Cutting 2,7-naphthoquinodimethane into fragments: lower bounds in the Hubbard model

The molecule is C₁₂H₁₀, with the SMILES [CH2]c1ccc2ccc([CH2])cc2c1. Its 12 carbons, numbered in that order, have one π orbital each, and the 13 bonds are 1–2–…–9, 10–11–12, 2–12, 5–11 and 8–10. The Hamiltonian is H = −t Σ hᵢⱼ + U Σ nᵢ↑nᵢ↓, where hᵢⱼ = Σσ (c†ᵢσ cⱼσ + h.c.) hops along a bond. Here t = 1 and U = 6, so energies are in units of t.

We bound E₀, the lowest energy of this finite lattice model with 12 π electrons, using interacting pieces of at most six atoms.

Bounds are rounded outwards (lower ones down, upper ones up, after a tiny safety margin that can shift even round values). Gaps and percentages come from the printed numbers.

From above, the best determinant found, with Sᶻ = 1, gives −4.174 and a Lanczos vector of spin 1 over 853,776 determinants gives E₀ ≤ −5.215, with a hopping energy of −9.60. For a lower bound, put xᵢ = nᵢ − 1 and qᵢ = xᵢ²/2. Since Σxᵢ = 0, the on-site terms equal 6Σqᵢ. If H is cut into pieces, E₀ is at least the sum of their lowest eigenvalues, each taken over all electron numbers N and spins S (Anderson's bound).

Start with the bonds. Each term is shared equally among those of the 13 pieces that contain it. Like pieces share a row.

piece | how many | N, S | energy ≥
−h₁₂ + 6q₁ + 2q₂ | 2 | 2, 0 | −0.829
−h₂₃ + 2q₂ + 3q₃ | 8 | 2, 0 | −1.109
−h₃₄ + 3(q₃ + q₄) | 2 | 2, 0 | −1.001
−h₅,₁₁ + 2(q₅ + q₁₁) | 1 | 2, 0 | −1.237

So E₀ ≥ −2×0.829 − 8×1.109 − 2×1.001 − 1.237 = −13.769. The pieces' ground states disagree: ⟨q₂⟩ is 0.073 in {1, 2} but 0.117 in {2, 12} (the symmetry-averaged trial state has 0.077). Moving a little of a term to the piece where it contributes the higher energy raises the sum.

The next table tunes the shares, then adds a free-electron piece that spans the whole graph (its minimum is −Σ|one-electron levels|), and then lets overlapping pieces trade terms Sᵢ·Sⱼ, xᵢxⱼ and longer hops that cancel in the sum. A piece that lies inside a larger one is dropped. A linking piece is a bond that those rings miss, with its neighbours if that makes at most six.

pieces | how many | atoms in each | equal | tuned | free piece | trades | gap/hopping energy | seconds
bonds | 13 | 2 | −13.77 | −13.63 | −11.54 | −11.54 | 66% | 1.2
stars (an atom and its neighbours) | 10 | 3–4 | −7.88 | −6.41 | −6.41 | −6.34 | 12% | 2.6
connected triples | 18 | 3 | −8.83 | −7.70 | −7.70 | −7.61 | 25% | 3.7
hexagons with linking pieces | 4 | 4–6 | −7.20 | −6.44 | −6.44 | −6.32 | 12% | 4.5
connected sets of four | 26 | 4 | −8.40 | −6.28 | −6.28 | −6.00 | 8.2% | 14
bonds with all their neighbours | 11 | 4–6 | −7.45 | −5.93 | −5.93 | −5.76 | 5.7% | 20

For the bonds with all their neighbours, the three steps remove 68%, 0% and 8% of the equal shares' gap. The connected sets of four end above the hexagons with linking pieces, although the latter have up to six atoms.

Here is a whole certificate on the bonds with all their neighbours, with the shares from the column “tuned” rounded. One piece is left with no terms. Copies are images under the symmetry (1↔9, 2↔8, 3↔7, 4↔6, 10↔12). A piece's slack is its mean in the symmetry-averaged trial state less its bound.

piece | copies | N, S | energy ≥ | slack
−0.7h₁₂ − 0.75h₂₃ − 0.5h₂,₁₂ − 0.35h₃₄ + 4.1q₁ + 4.25q₂ + 4.35q₃ − 0.25q₄ + 0.7q₁₂ | 2 | 5, 1/2 | −1.042 | 0.083
−0.3h₁₂ − 0.2h₂₃ − 0.35h₂,₁₂ − 0.15h₁₁,₁₂ + 1.9q₁ + 1.85q₂ + 0.2q₃ − 0.1q₁₁ + 2.05q₁₂ | 2 | 5, 1/2 | −0.443 | 0.044
−0.05h₂₃ − 0.15h₃₄ − 0.1h₄₅ + 0.7q₃ + 0.95q₄ + 0.1q₅ | 2 | 4, 0 | −0.152 | 0.024
−0.15h₂,₁₂ − 0.3h₅,₁₁ − 0.35h₁₀,₁₁ − 0.5h₁₁,₁₂ − 0.1q₂ + 0.2q₅ + 0.55q₁₀ + 3.15q₁₁ + 2.7q₁₂ | 2 | 4, 1 or 6, 1 | −0.592 | 0.102
−0.5h₃₄ − 0.65h₄₅ − 0.25h₅₆ − 0.2h₅,₁₁ + 0.75q₃ + 4.95q₄ + 2.7q₅ + 0.35q₆ − 0.05q₁₁ | 2 | 4, 0 or 6, 0 | −0.749 | 0.118

So E₀ ≥ −2×1.042 − 2×0.443 − 2×0.152 − 2×0.592 − 2×0.749 = −5.956. The slacks of all copies add up to 0.742, which is this certificate's gap up to rounding, and 32% of that lies in the piece on {3, 4, 5, 6, 11} and its image. The best entry in the table of all the cuts gives −5.76 ≤ E₀ ≤ −5.215.